Cutting planes from counting electrons and coupling spins: 10 electrons in 8 orbitals of the cation N#C[CH+]O

The cation C₂H₂NO⁺ (SMILES N#C[CH+]O, with its heavy atoms numbered from the left). Bond lengths in Å: C3–O 1.23; C3–H5 1.10; O–H6 0.99. We keep 10 electrons in 8 localized RHF/6-31G orbitals, and freeze the other 18. Filled in the mean field: 1 = σ(O–H6), 2 = σ(C3–H5), 3 = sp(O), 4 = π(C3–O), 5 = sp(N). Empty: 6 = π*(C3–O), 7 = σ*(O–H6), 8 = σ*(C3–H5).

H = Σ h_pq E_pq + ½ Σ (pq|rs)(E_pq E_rs − δ_qr E_ps), where E_pq = a_p†a_q + b_p†b_q, and a and b annihilate up and down electrons. Our bounds are for this finite model, defined by these rounded integrals, with h_pq = h_qp, (pq|rs) = (qp|rs) = (rs|pq) and all others zero. Repulsion integrals under 10 were replaced by their mean field. All energies are in millihartree.
h11 = −5370, h22 = −3901, h33 = −5247, h44 = −4935, h55 = −2840, h66 = −3860, h77 = −3721, h88 = −2913, h12 = 50, h13 = −222, h15 = −1, h17 = −760, h18 = −83, h23 = −98, h25 = −4, h27 = 7, h28 = −348, h35 = 5, h37 = −4, h38 = 116, h46 = 536, h78 = −64
(11|11) = 862, (11|22) = 263, (11|33) = 621, (11|44) = 603, (11|55) = 141, (11|66) = 396, (11|77) = 698, (11|88) = 257, (22|22) = 712, (22|33) = 301, (22|44) = 340, (22|55) = 164, (22|66) = 482, (22|77) = 233, (22|88) = 644, (33|33) = 906, (33|44) = 649, (33|55) = 131, (33|66) = 423, (33|77) = 511, (33|88) = 290, (44|44) = 651, (44|55) = 150, (44|66) = 472, (44|77) = 483, (44|88) = 322, (55|55) = 787, (55|66) = 185, (55|77) = 138, (55|88) = 159, (66|66) = 555, (66|77) = 331, (66|88) = 442, (77|77) = 678, (77|88) = 227, (88|88) = 648
(13|13) = 39, (14|14) = 52, (16|16) = 17, (17|17) = 173, (26|26) = 41, (28|28) = 158, (34|34) = 63, (36|36) = 22, (37|37) = 29, (46|46) = 120, (47|47) = 17, (68|68) = 23
(11|13) = 24, (11|17) = 110, (11|18) = 42, (11|23) = 14, (11|27) = −18, (11|28) = 44, (11|37) = 35, (11|38) = −23, (11|46) = −157, (11|78) = 16, (22|13) = −13, (22|17) = 38, (22|18) = −19, (22|23) = −15, (22|27) = 29, (22|28) = 24, (22|37) = −19, (22|38) = 17, (22|46) = 81, (33|13) = 38, (33|17) = 168, (33|18) = 21, (33|23) = 12, (33|28) = 41, (33|38) = −53, (33|46) = −172, (33|78) = 18, (44|13) = 15, (44|17) = 144, (44|18) = 18, (44|23) = 10, (44|28) = 62, (44|38) = −25, (44|46) = −130, (44|78) = 16, (55|28) = 14, (55|46) = 22, (66|12) = −11, (66|17) = 75, (66|28) = 111, (66|37) = −10, (66|46) = 38, (77|13) = 11, (77|18) = 32, (77|27) = −21, (77|28) = 35, (77|37) = 34, (77|38) = −19, (77|46) = −114, (88|13) = −12, (88|17) = 37, (88|18) = −19, (88|23) = −15, (88|27) = 26, (88|28) = −30, (88|37) = −17, (88|38) = 21, (88|46) = 69, (88|78) = −10
(13|17) = 16, (13|37) = 26, (13|46) = −19, (14|16) = −29, (14|34) = 28, (14|36) = −18, (14|47) = 24, (14|67) = −16, (16|34) = −18, (16|36) = 12, (16|47) = −14, (17|38) = −11, (17|46) = −58, (17|78) = 14, (18|46) = −15, (24|26) = 17, (24|68) = 12, (26|48) = 11, (26|68) = 27, (28|46) = 28, (28|78) = 13, (34|36) = −35, (34|47) = 11, (38|46) = 17, (47|67) = −10

How far can a lower bound on the energy E of the lowest singlet be raised by linear inequalities that can be derived by hand, with no new matrix conditions? The variational 2-RDM (two-electron reduced density matrix) lower bound, or bootstrap, is a semidefinite program. Its unknowns are the one- and two-body moments (expectation values), and it minimizes ⟨H⟩ under conditions that the true state meets. The moments that it finds, the minimizer, need not be those of any state. They can be taken real, and averaged over spin rotations and the changes of orbitals' signs that leave H unchanged. We start with the sum rules ⟨N⟩ = 10, ⟨E_pq N⟩ = 10⟨E_pq⟩ and ⟨S²⟩ = 0, and with ⟨O†O⟩ ≥ 0 for every O that removes two electrons (the P condition), adds two (Q) or moves one (G). At each step we try several further conditions, and keep the cheapest that gains at least half as much as the best.

For orbital 1, say, α1 = a1†a1, β1 = b1†b1, α1′ = 1 − α1, n1 = E11, m1 = 2 − n1, S1 is its spin, and z1, s1 and d1 project on zero, single and double occupation. A configuration lists the number of electrons in each orbital. The upper bound comes from a trial state, here the lowest singlet eigenvector, at −27576.445. Its main configurations, with their weights rounded down, are 22222000 96.3%, 22202200 1.2%, 20222002 0.77%, 02222020 0.60%, 12212110 0.31%, 22212100 0.29%. Numbers are computed in floating point unless they are called proved. Proved bounds are rounded outwards. Unproved energies and gains can be off by 1 in their last digit, as we round them so that they add up. Working uses the printed numbers, an expectation value given without working uses the unrounded moments, and a 0 may be a small number rounded.

Step 1. P, Q and G give −27582.840, which leaves a gap of 6.395. We show a few of the moments, rounded, in units of 10⁻⁴. We mostly pick ones that differ a lot from the trial state's, or that a test below depends on.
moment | meaning | trial state | minimizer
z2 | σ(C3–H5) empty | 88 | 104
m2m4 | holes in σ(C3–H5) times holes in π(C3–O) | 20 | 211
m2n6 | holes in σ(C3–H5) times electrons in π*(C3–O) | 55 | 240
m2n7 | holes in σ(C3–H5) times electrons in σ*(O–H6) | 4 | 208
S2·S4 | spin correlation of σ(C3–H5) and π(C3–O) | −9 | −18
S2·S6 | spin correlation of σ(C3–H5) and π*(C3–O) | 2 | 16
E64² | a pair from π(C3–O) to π*(C3–O) | −2243 | −2418
Against the trial state, the minimizer changes the terms of H that move no electrons by +7.23. Among the others, it saves most on moving a pair from π(C3–O) to π*(C3–O) (−2.10), then two electrons from σ(O–H6) and π(C3–O) to π*(C3–O) and σ*(C3–H5) (−2.01), then a pair from σ(O–H6) to σ*(O–H6) (−2.00).
With K = n6 + n7 + n8 electrons excited, ⟨K(K − 1)⟩/⟨K⟩ would be 1 for double excitations alone. It is 1.00 in the trial state and 2.00 in the minimizer, whose excitations come in larger bunches.

To find the numbered tests, we scan thousands of simple inequalities at the minimizer, and pick a few that it breaks, favouring short ones with a large estimated gain.

(1) The spin of σ(C3–H5) can't pair fully with π(C3–O) and σ*(C3–H5) at once. They have spin j ≤ 1, and its product with a spin ½ is at least −(j + 1)/2. So S2·(S4 + S8) ≥ −s2.
⟨s2 + S2·S4 + S2·S8⟩ = 11 + (−18) + (−3) = −10, which is impossible. The trial state gives 1.7. Mixing in 10/11.7 ≈ 85% of the trial state would repair it, so alone it can close at most that much of the gap.

(2) X = β6 + β8 − α2′ takes integer values, so X(X − 1) ≥ 0.
⟨½X(X − 1)⟩ = ⟨α2′ − α2′β6 − α2′β8 + β6β8⟩ = 110 − 65 − 98 + 24 = −29, which is impossible. The trial state gives 3.1.

(3) The spin of π*(C3–O) can couple to σ(C3–H5) only while that holds one electron, and S2·S6 is −¾ in a singlet and ¼ in a triplet. So S2·S6 ≤ ¼ s2.
⟨¼ s2 − S2·S6⟩ = ¼(11) − 16 = −13.25, which is impossible. The trial state gives 1.1.

A triangle inequality says that the probabilities of an occupation pattern on three spin orbitals and of its opposite have a nonnegative sum.
A condition's cost is its number of Lagrange multipliers: one for an equation or inequality, and r(r + 1)/2 for each spin block with r rows, which makes 6304 for P, Q and G. Its gain is the rise in the bound when we add it and solve again.
condition | cost | gain
(1) alone | 1 | 0.186
(2) alone | 1 | 0.795
(3) alone | 1 | 0.185
(1), (2) and (3) | 3 | 0.799
(3) for every choice of orbitals | 56 | 0.227
(1) for every choice of orbitals | 168 | 0.229
(2) for every choice of orbitals | 168 | 0.858
all triangle inequalities | 1120 | 1.028
We keep (2) alone, and the gap falls to 5.600.

Step 2.
moment | meaning | trial state | minimizer
d7 | σ*(O–H6) doubly occupied | 67 | 82
m1m2 | holes in σ(O–H6) times holes in σ(C3–H5) | 3 | 165
m2n7 | holes in σ(C3–H5) times electrons in σ*(O–H6) | 4 | 178
n6n7 | electrons in π*(C3–O) times electrons in σ*(O–H6) | 38 | 167
E81E64 | electrons from σ(O–H6) to σ*(C3–H5) and from π(C3–O) to π*(C3–O) | 281 | 939
⟨K(K − 1)⟩/⟨K⟩ is 1.89, against 1.00 in the trial state.

(4) X = α1′ + β6 − α7 takes integer values, so X(X − 1) ≥ 0.
⟨½X(X − 1)⟩ = ⟨α7 + α1′β6 − α1′α7 − β6α7⟩ = 98 + 31 − 89 − 50 = −10, which is impossible. The trial state gives 4.6. So alone it can close at most 10/14.6 ≈ 68% of the gap.

(5) The spin of σ*(O–H6) can't pair fully with σ(O–H6) and π*(C3–O) at once. They have spin j ≤ 1. So S7·(S1 + S6) ≥ −s7.
⟨s7 + S1·S7 + S6·S7⟩ = 32 + (−18) + (−23) = −9, which is impossible. The trial state gives 1.1.

(6) The spin of π(C3–O) can couple to σ*(O–H6) only while that holds one electron. So S4·S7 ≤ ¼ s7.
⟨¼ s7 − S4·S7⟩ = ¼(32) − 15 = −7, which is impossible. The trial state gives 0.7.

condition | cost | gain
(4) alone | 1 | 0.141
(5) alone | 1 | 0.037
(6) alone | 1 | 0.028
(6) for every choice of orbitals | 56 | 0.032
(4) for every choice of orbitals | 168 | 0.141
(5) for every choice of orbitals | 168 | 0.042
(1) for every choice of orbitals | 168 | 0.042
all triangle inequalities | 1120 | 0.233
We keep (4) alone, and the gap falls to 5.459.

Step 3. The unit is now 10⁻⁵.
moment | meaning | trial state | minimizer
z2 | σ(C3–H5) empty | 883 | 1031
m1m2 | holes in σ(O–H6) times holes in σ(C3–H5) | 34 | 1644
m2n6 | holes in σ(C3–H5) times electrons in π*(C3–O) | 555 | 1661
m2n7 | holes in σ(C3–H5) times electrons in σ*(O–H6) | 37 | 1762
E81E64 | electrons from σ(O–H6) to σ*(C3–H5) and from π(C3–O) to π*(C3–O) | 2807 | 9429
⟨K(K − 1)⟩/⟨K⟩ is 1.86, against 1.00 in the trial state.

(7) W = 2 S2·S8 + S2·S4 vanishes unless σ(C3–H5) has an unpaired electron. If only orbital 8 has one too, W ≥ −3/2, and if only 4 has, W ≥ −¾. If both have, W is ¾ in the quartet and −¾ ± ½√3 in the doublets. So, rounding down, W ≥ −(13/8) s2.
⟨(13/8) s2 + 2 S2·S8 + S2·S4⟩ = (13/8)(72) + 2(−54) + (−62) = −53, which is impossible. The trial state gives 65. So alone it can close at most 53/118 ≈ 45% of the gap.

(8) X = α6 + α8 − α2′ takes integer values, so X(X − 1) ≥ 0.
⟨½X(X − 1)⟩ = ⟨α2′ − α2′α6 − α2′α8 + α6α8⟩ = 1066 − 411 − 1008 + 325 = −28, which is impossible. The trial state gives 19.3. So alone it can close at most 28/47.3 ≈ 59% of the gap.

condition | cost | gain
(7) alone | 1 | 0.022
(8) alone | 1 | 0.021
(7) and (8) | 2 | 0.076
(8) for every choice of orbitals | 56 | 0.056
(1) for every choice of orbitals | 168 | 0.022
(7) for every choice of orbitals | 336 | 0.022
all triangle inequalities | 1120 | 0.092
We keep (7) and (8), and the gap falls to 5.383.

In one more step we solve with 4 conditions, but the one that we would keep narrows the gap by under 1%. We stop without it.

Erdahl's T1 condition is ⟨O†O + OO†⟩ ≥ 0 for any sum O of products of three annihilators. The three-body terms cancel. T2 is like T1, but for products of a creator followed by two annihilators. T2′ extends T2 by letting each of its two squares add its own single annihilators, on any of the same orbitals, to O.
These three additions cost 4, and close 16% of the gap. Leaving out each addition in turn would lose 0.106, 0.130 and 0.076. For comparison, P, Q and G would leave 1.281 with all of T1 at a cost of 15792, or 0.084 with all of T2′ at a cost of 164856. On top of all of T2′, our inequalities would add next to nothing.

For the conditions that we kept, the Lagrange multipliers write H as a constant plus terms with nonnegative expectation values (a sum-of-squares certificate, too long to print). Rounding them and the trial state, checking in exact arithmetic and rounding the result outwards proves −27581.828 ≤ E ≤ −27576.444.
Evaluating the certificate in the trial state shows where the remaining gap is, rounded so as to add up: 0.758 in P, 0.956 in Q, 3.365 in G, 0.068 in (2), 0.120 in (4) and 0.116 in (7) and (8).